Is there a gap in a four-state chain with the moves 02 ↔ 11 and 13 ↔ 22?

Each site of an infinite chain has the states |0⟩, |1⟩, |2⟩, |3⟩, and H = Σhᵢ, where hᵢ acts on 2 consecutive sites as P₁ + P₂ + 2P₃, with orthogonal projectors on
P₁: |02⟩ − 2|11⟩
P₂: |13⟩ − |22⟩
P₃: the span of |03⟩, |32⟩
Bound Δ, the infimum of the positive spectrum over all finite defects and domain walls between zero-energy states.

All bounds are rounded outwards (lower ones down, upper ones up). The percentage width comes from the printed bounds.

The moves conserve the count N(1) + 2N(2) + 3N(3). Up to period 3, the repeating patterns on which no term acts are 0, 3, 01, 12, 001, 012 and 123.

Upper bounds. H maps a finite defect in such patterns only to other shapes and positions of it, and any positive level among these is at least Δ. A search of thousands of defects for low levels gave these examples:
- …000 21 000…, …000 111 000… and …000 102 000… form a closed class, which stays in place. On it 5H = [[1,−2,0], [−2,8,−2], [0,−2,1]]. Here there is 1 zero mode, and the next level is 1/5.
- …000 2121…, …000 11 1212…, …000 102 2121… and …000 1013 1212… form a closed class, which stays in place. On it 10H = [[2,−4,0,0], [−4,16,−4,0], [0,−4,7,−5], [0,0,−5,5]]. Here there is 1 zero mode, and the next level is (10 − √74)/10 ≤ 0.1398.
- …000 202 333… belongs to a closed class of 9 shapes, which stays in place. Here the lowest level is at most 0.0171562.

On 3 sites, h₁+h₂ splits the strings on which it acts into connected classes:
002 011 (and 6 more with this spectrum): [[1,−2], [−2,4]]/5, eigenvalues 0, 1
003 (and 11 more with this spectrum): 2
013 022 112: [[5,−5,0], [−5,7,−4], [0,−4,8]]/10, characteristic polynomial x(10x² − 20x + 9), eigenvalues 0, (10 − √10)/10, (10 + √10)/10
021 102 111: [[1,0,−2], [0,1,−2], [−2,−2,8]]/5, eigenvalues 0, 1/5, 9/5
023 113 122: [[2,−4,0], [−4,13,−5], [0,−5,5]]/10, characteristic polynomial x(5x² − 10x + 3), eigenvalues 0, (5 − √10)/5, (5 + √10)/5
032: 4
132 213 222: [[5,0,−1], [0,1,−1], [−1,−1,2]]/2, characteristic polynomial 4x³ − 16x² + 15x − 2, eigenvalues 0.159, 1.18, 2.66
313 322: [[1,−1], [−1,5]]/2, characteristic polynomial x² − 3x + 1, eigenvalues (3 − √5)/2, (3 + √5)/2

Lower bounds. Let εₘ be the least nonzero level of m consecutive terms with open ends. Terms more than 1 apart commute, so their products are ≥ 0, and ‖h‖ ≤ 2. Squaring the block and adding its translates, as Knabe did, then gives Δ ≥ (mεₘ − 2)/(m − 1), which no length below makes positive. More flexibly, a semidefinite program makes Σᵢⱼhᵢhⱼ/(m − |i − j|) − γΣhᵢ/m + Y⊗1 − 1⊗Y ≥ 0 on the block, where Y acts on the excited states of m − 1 terms, within each class of strings that they connect. Over all translates Y cancels and only distant products are missing, so H² ≥ γH and Δ ≥ γ.
m | largest matrix | εₘ ≥ | in the class of | unknowns in Y | γ | seconds
2 | 3 | 0.1593 | 132 | 4 | fails (≈ −0.77) | 0.03
3 | 6 | 0.0609 | 0132 | 38 | fails (≈ −0.061) | 0.07
4 | 9 | 0.0171 | 02023 | 248 | 0.00621 | 2
5 | 15 | 0.0171 | 002023 | 1428 | 0.0171561 | 9

What mattered at m = 5. Each version of that inequality is limited by a worst block state (uncertified), whose products at distance 0, 1, … add up to about the best γ, in units of its energy. With Y = 0 it has 5, 17, 34, 33, 11% of its energy on successive terms (averaged over degenerate states), whereas Y forces equal shares.
version | % of its energy in the leading parts of h | products by distance | γ
Y = 0 | P₂: 48, P₁: 40, P₃: 12 | 1.118, −1.407, 0.050, 0.009, ≈0 | none
no products beyond distance 1 | P₁: 100 | 1.000, −1.190 | none
full | P₁: 52, P₂: 40, P₃: 8 | 1.0769, −1.1140, 0.0482, 0.0060, ≈0 | 0.0171561

So 0.0171561 ≤ Δ ≤ 0.0171562, a width of under 0.001% of the upper bound.